Tangent bounds for a 2D quantum dot with 6 electrons (4 up, 2 down) at coupling 8

In the 2D continuum and in oscillator units, 6 electrons (4 up, 2 down) have H = Σ (pᵢ² + rᵢ²)/2 + Σ 8/rᵢⱼ, with 15 pairs. Bound the lowest energy E.

Final and intermediate bounds are rounded outwards (lower ones down, upper ones up), with their coefficients rounded in the safe direction. Gaps come from the printed bounds.

1. No repulsion. The shells hold 1, 2, 1 up and 1, 1 down, with five quanta in all, so E ≥ 5 + 6 = 11.

2. One tangent. 1/r is convex in r², so 1/r ≥ 3/(2d) − r²/(2d³) for any d > 0, which leaves a solvable oscillator. The sum of rᵢⱼ² is the particle number times the sum of squared distances from the centre of mass, so only the relative modes soften, to a frequency Ω. Here Ω² = 1 − 48/d³ and the constant is 180/d. Filling shells, the relative modes give at least 10Ω. At and near the optimized d:
d = 3.74: Ω = √(1 − 48/3.74³) ≥ 0.2871 and E ≥ 1 + 10·0.2871 + 180/3.74 ≥ 51.99
d = 4.7: Ω = √(1 − 48/4.7³) ≥ 0.7332 and E ≥ 1 + 10·0.7332 + 180/4.7 ≥ 46.62

3. A tangent for each kind of pair. Take d = 3.67 for the eight ↑↓ pairs, 3.8 for the six ↑↑ pairs and 4 for the one ↓↓ pair.
The ↑ and ↓ clouds oscillate against each other at √(1 − 48/3.67³) ≥ 0.1701.
Within ↑ there are at least 7 quanta with zero-point motion, at √(1 − 32/3.8³ − 16/3.67³) ≥ 0.3051.
Within ↓ there are at least 2 quanta with zero-point motion, at √(1 − 16/4³ − 32/3.67³) ≥ 0.3203.
E ≥ 1 + 0.1701 + 7·0.3051 + 2·0.3203 + 96/3.67 + 72/3.8 + 12/4 ≥ 52.05.

4. A determinant. Fill the unit oscillator's orbitals, labelled by right and left circular quanta: (0,0) (1,0) (0,1) (2,0) for spin up; (0,0) (1,0) for spin down. The pair distribution follows from the form factors ⟨a|e^(ik·r)|b⟩, quoted without e^(−x/2), where x = k²/2. Each mode contributes the Laguerre polynomial Lₙ(y) on the diagonal, and the squared modulus (m!/n!)y^(n−m)[Lₘ^(n−m)(y)]² between m < n quanta, with y = x/2. The squared form factors between different orbitals are x/2 for (0,0)(1,0), (0,0)(0,1); x²/8 for (0,0)(2,0); x²/4 for (1,0)(0,1); x − x²/2 + x³/16 for (1,0)(2,0); x³/16 for (0,1)(2,0).
The diagonal form factors sum to 6 − 5x/2 + x²/8, whose square is 36 − 30x + 31x²/4 − 5x³/8 + x⁴/64.
Exchange removes the sum of all squared moduli, 4 + 3x²/2 + x⁴/64 (spin up) and 2 + x²/4 (spin down).
Halving the rest, Σ⟨e^(ik·rᵢⱼ)⟩ = (15 − 15x + 3x² − 5x³/16)e^(−x). By Fourier transformation, xʲe^(−x) adds to ⟨rˢ⟩ the Gaussian's value times (−s/2)(1 − s/2)…(j − 1 − s/2).
In Σ⟨1/rᵢⱼ⟩ the powers of x count as 1, 1/2, 3/4, 15/8 times √(π/2), which gives (15 − 15/2 + 9/4 − 75/128)·√(π/2) ≤ 11.486.
No particle can lose a quantum, so the centre of mass is in its ground state, and the relative motion has the oscillator energy 5 + 5 = 10, half of it kinetic.

5. The upper bound. Stretching only the relative coordinates by t gives ⟨H⟩ ≤ 1 + 5/t² + 5t² + 91.888/t. At t = 2.13, E ≤ 67.93.

Result: 52.05 ≤ E ≤ 67.93. Relative to the trial energy's rise above step 1, 56.93, the gaps are 28.0% (one tangent) and 27.9% (tangents by spin). The trial state's pairs have an rms distance of 2.13·√(6·10/15) ≈ 4.26 and a mean 1/r of 0.359, where step 2's tangent at d = 3.74 credits them with 0.228.

The single tangent and the same determinant at other couplings, with gaps relative to the upper bound's rise above 11:
Coupling 1.6: 21.609 ≤ 1 + 10·√(1 − 9.6/2.5³) + 36/2.5 ≤ E ≤ 1 + 5(1.37² + 1/1.37²) + 18.3776/1.37 ≤ 26.463, a gap of 31.4%
Coupling 4.8: 38.24 ≤ 1 + 10·√(1 − 28.8/3.23³) + 108/3.23 ≤ E ≤ 1 + 5(1.8² + 1/1.8²) + 55.1328/1.8 ≤ 49.38, a gap of 29.0%
Coupling 12: 67.03 ≤ 1 + 10·√(1 − 72/4.23³) + 270/4.23 ≤ E ≤ 1 + 5(2.4² + 1/2.4²) + 137.832/2.4 ≤ 88.10, a gap of 27.3%
Coupling 20: 93.04 ≤ 1 + 10·√(1 − 120/4.98³) + 450/4.98 ≤ E ≤ 1 + 5(2.9² + 1/2.9²) + 229.72/2.9 ≤ 122.86, a gap of 26.7%
Coupling 40: 146.33 ≤ 1 + 10·√(1 − 240/6.24³) + 900/6.24 ≤ E ≤ 1 + 5(3.6² + 1/3.6²) + 459.44/3.6 ≤ 193.81, a gap of 26.0%

Second case. 6 electrons (4 up, 2 down) have H = Σ (pᵢ² + rᵢ²)/2 + Σ 1/rᵢⱼ, with 15 pairs.

1. No repulsion. As in the last case.

2. One tangent. Here Ω² = 1 − 6/d³ and the constant is 22.5/d. Filling shells, the relative modes give at least 10Ω. At and near the optimized d:
d = 2.1: Ω = √(1 − 6/2.1³) ≥ 0.5933 and E ≥ 1 + 10·0.5933 + 22.5/2.1 ≥ 17.647
d = 2.34: Ω = √(1 − 6/2.34³) ≥ 0.7291 and E ≥ 1 + 10·0.7291 + 22.5/2.34 ≥ 17.906
d = 2.9: Ω = √(1 − 6/2.9³) ≥ 0.8683 and E ≥ 1 + 10·0.8683 + 22.5/2.9 ≥ 17.441

3. A tangent for each kind of pair. Take d = 2.2 for the eight ↑↓ pairs, 2.5 for the six ↑↑ pairs and 2.4 for the one ↓↓ pair.
The ↑ and ↓ clouds oscillate against each other at √(1 − 6/2.2³) ≥ 0.6606.
Within ↑ there are at least 7 quanta with zero-point motion, at √(1 − 4/2.5³ − 2/2.2³) ≥ 0.7457.
Within ↓ there are at least 2 quanta with zero-point motion, at √(1 − 2/2.4³ − 4/2.2³) ≥ 0.6925.
E ≥ 1 + 0.6606 + 7·0.7457 + 2·0.6925 + 12/2.2 + 9/2.5 + 1.5/2.4 ≥ 17.945.

4. A determinant. As in the last case.

5. The upper bound. Stretching only the relative coordinates by t gives ⟨H⟩ ≤ 1 + 5/t² + 5t² + 11.486/t. At t = 1.25, E ≤ 21.202.

Result: 17.945 ≤ E ≤ 21.202. Relative to the trial energy's rise above step 1, 10.202, the gaps are 32.3% (one tangent) and 31.9% (tangents by spin). The trial state's pairs have an rms distance of 1.25·√(6·10/15) ≈ 2.50 and a mean 1/r of 0.613, where step 2's tangent at d = 2.34 credits them with 0.397.

The single tangent and the same determinant at other couplings, with gaps relative to the upper bound's rise above 11:
Coupling 0.2: 12.4725 ≤ 1 + 10·√(1 − 1.2/2.1³) + 4.5/2.1 ≤ E ≤ 1 + 5(1.06² + 1/1.06²) + 2.2972/1.06 ≤ 13.2352, a gap of 34.1%
Coupling 0.6: 15.272 ≤ 1 + 10·√(1 − 3.6/2.2³) + 13.5/2.2 ≤ E ≤ 1 + 5(1.16² + 1/1.16²) + 6.8916/1.16 ≤ 17.385, a gap of 33.1%
Coupling 1.5: 21.011 ≤ 1 + 10·√(1 − 9/2.5³) + 33.75/2.5 ≤ E ≤ 1 + 5(1.35² + 1/1.35²) + 17.229/1.35 ≤ 25.619, a gap of 31.5%
Coupling 2.5: 26.734 ≤ 1 + 10·√(1 − 15/2.75³) + 56.25/2.75 ≤ E ≤ 1 + 5(1.52² + 1/1.52²) + 28.715/1.52 ≤ 33.608, a gap of 30.4%
Coupling 5: 39.17 ≤ 1 + 10·√(1 − 30/3.27³) + 112.5/3.27 ≤ E ≤ 1 + 5(1.85² + 1/1.85²) + 57.43/1.85 ≤ 50.62, a gap of 28.9%